Quantum Max Cut on a graph with 13 vertices and 24 edges

On 13 qubits, hᵢⱼ = (1 − SWAPᵢⱼ)/2 projects on a singlet. Bound the top eigenvalue λ of Σ hᵢⱼ over the 24 edges 1–2, 1–5, 1–10, 2–3, 2–7, 3–4, 3–13, 4–5, 4–6, 5–6, 6–7, 7–8, 8–9, 8–11, 8–12, 9–10, 9–11, 9–12, 9–13, 10–11, 10–12, 11–12, 11–13, 12–13.

Bounds are rounded outwards (lower ones down, upper ones up). Percentages come from the printed bounds, and the share of λ that the matching achieves is rounded down.

Any state's score bounds λ from below. A maximum cut, {1,3,6,7,9,11,12} | {2,4,5,8,10,13}, misses 4–5, 6–7, 9–11, 9–12, 11–12, and scores 19/2 as a product state. Singlets on the matching 1–10, 2–7, 3–13, 4–6, 8–12, 9–11 leave 1/4 on the other edges, and score 6 + 18/4 = 10.5.

From above, a star of d edges has Σh ≤ (d+1)/2, so the positive parts of 2⟨h⟩ − 1 form a fractional matching. Its dual, yᵢ + yⱼ ≥ 1 with y = 1/2 on every vertex, gives λ ≤ (24 + 6.5)/2 = 15.25.

Squares of Hermitian operators are nonnegative, and expand by h² = h and {hᵢⱼ, hᵢₖ} = (hᵢⱼ + hᵢₖ − hⱼₖ)/2. Images are under the 36 symmetries generated by (11 12), (1 3)(4 5)(10 13), (9 11) and (1 7)(5 6)(8 10).
  (9 − 5(h₁,₂ + h₁,₅) − 3h₁,₁₀)² = 81 − 45(h₁,₂ + h₁,₅) − 30h₁,₁₀ − 12.5h₂,₅ − 7.5(h₂,₁₀ + h₅,₁₀), weight 2, 3 images
  (2 − (h₈,₉ + h₉,₁₀ + h₉,₁₁ + h₉,₁₂ + h₉,₁₃))² = 4 − (h₈,₉ + h₉,₁₀ + h₉,₁₁ + h₉,₁₂ + h₉,₁₃) − 0.5(h₈,₁₀ + h₈,₁₁ + h₈,₁₂ + h₈,₁₃ + h₁₀,₁₁ + h₁₀,₁₂ + h₁₀,₁₃ + h₁₁,₁₂ + h₁₁,₁₃ + h₁₂,₁₃), weight 28, 3 images
  (9 − 3h₁,₁₀ − 4(h₉,₁₀ + h₁₀,₁₁ + h₁₀,₁₂))² = 81 − 27h₁,₁₀ − 34(h₉,₁₀ + h₁₀,₁₁ + h₁₀,₁₂) − 6(h₁,₉ + h₁,₁₁ + h₁,₁₂) − 8(h₉,₁₁ + h₉,₁₂ + h₁₁,₁₂), weight 1, 3 images
  (3 − 2(h₄,₅ + h₄,₆ + h₅,₆))² = 9 − 6(h₄,₅ + h₄,₆ + h₅,₆), weight 15
The weighted sum is ≥ 0, with constant 3×2×81 + 3×28×4 + 3×81 + 15×9 = 1200. Dropping non-edges, each coefficient of −h should reach 90:
  1–2, 2–3, 2–7: 2×45 = 90
  1–5, 3–4, 6–7: 2×45 = 90
  1–10, 3–13, 7–8: 2×30 + 27 = 87, short by 3 each
  4–5, 4–6, 5–6: 15×6 = 90
  9 edges like 8–9: 28×1 + 2×28×0.5 + 34 = 90
  9–11, 9–12, 11–12: 2×28×1 + 28×0.5 + 3×8 = 94
Since h ≤ 1, λ ≤ (1200 + 9)/90 < 13.4334.

Diagonalization certifies 12.2019 ≤ λ ≤ 12.2020. Measured from the lower end, the stars are 25% off and these squares 10%. At level k of a hierarchy, a semidefinite program finds the best sum of squares of degree-k polynomials in Paulis or swaps:
  Pauli level 1 (17 moments): λ ≤ 16.9753, 39% off
  swap level 1 (237 moments, 0.1 s): λ ≤ 12.7788, 4.7% off
  Pauli level 2 (237 moments, 0.2 s): λ ≤ 12.4537, 2.1% off

Uncertified ⟨h⟩ at swap level 1 (in brackets, one of several top eigenstates, symmetrized), for one edge of each symmetry class: 0.61 (0.62) on 1–2, 0.69 (0.54) on 1–5, 0.56 (0.53) on 1–10, 0.50 (0.49) on 4–5, 0.59 (0.63) on 8–9, 0.12 (0.00) on 9–11. The relaxation puts 24.268 on the 78 pairs within {1…13}, where a total spin ≥ 1/2 allows (13 − 1)(13 + 3)/8 = 24. That constraint alone gives 12.7087, closing 12% of the gap.

Total spin 13/2 scores 0. For each lower total spin S, the top eigenvalue, and its bound from swap level 1 with ⟨hS²⟩ = S(S+1)⟨h⟩ imposed:
  S = 11/2, irrep [12,1], dimension 13 − 1 = 12: x/2 ≈ 3.378, where x⁴ − 14x³ + 62x² − 94x + 39 = 0; bound 3.392
  S = 9/2, irrep [11,2], dimension 78 − 13 = 65: 6.076; bound 6.345
  S = 7/2, irrep [10,3], dimension 286 − 78 = 208: 8.331; bound 8.853
  S = 5/2, irrep [9,4], dimension 715 − 286 = 429: 10.226; bound 10.716
  S = 3/2, irrep [8,5], dimension 1287 − 715 = 572: 11.577; bound 12.009
  S = 1/2, irrep [7,6], dimension 1716 − 1287 = 429: 12.202; bound 12.704
Only S = 1/2 has a bound reaching λ.

By the printed squares alone, the matching achieves 10.5/13.4334 ≥ 78.1% of λ.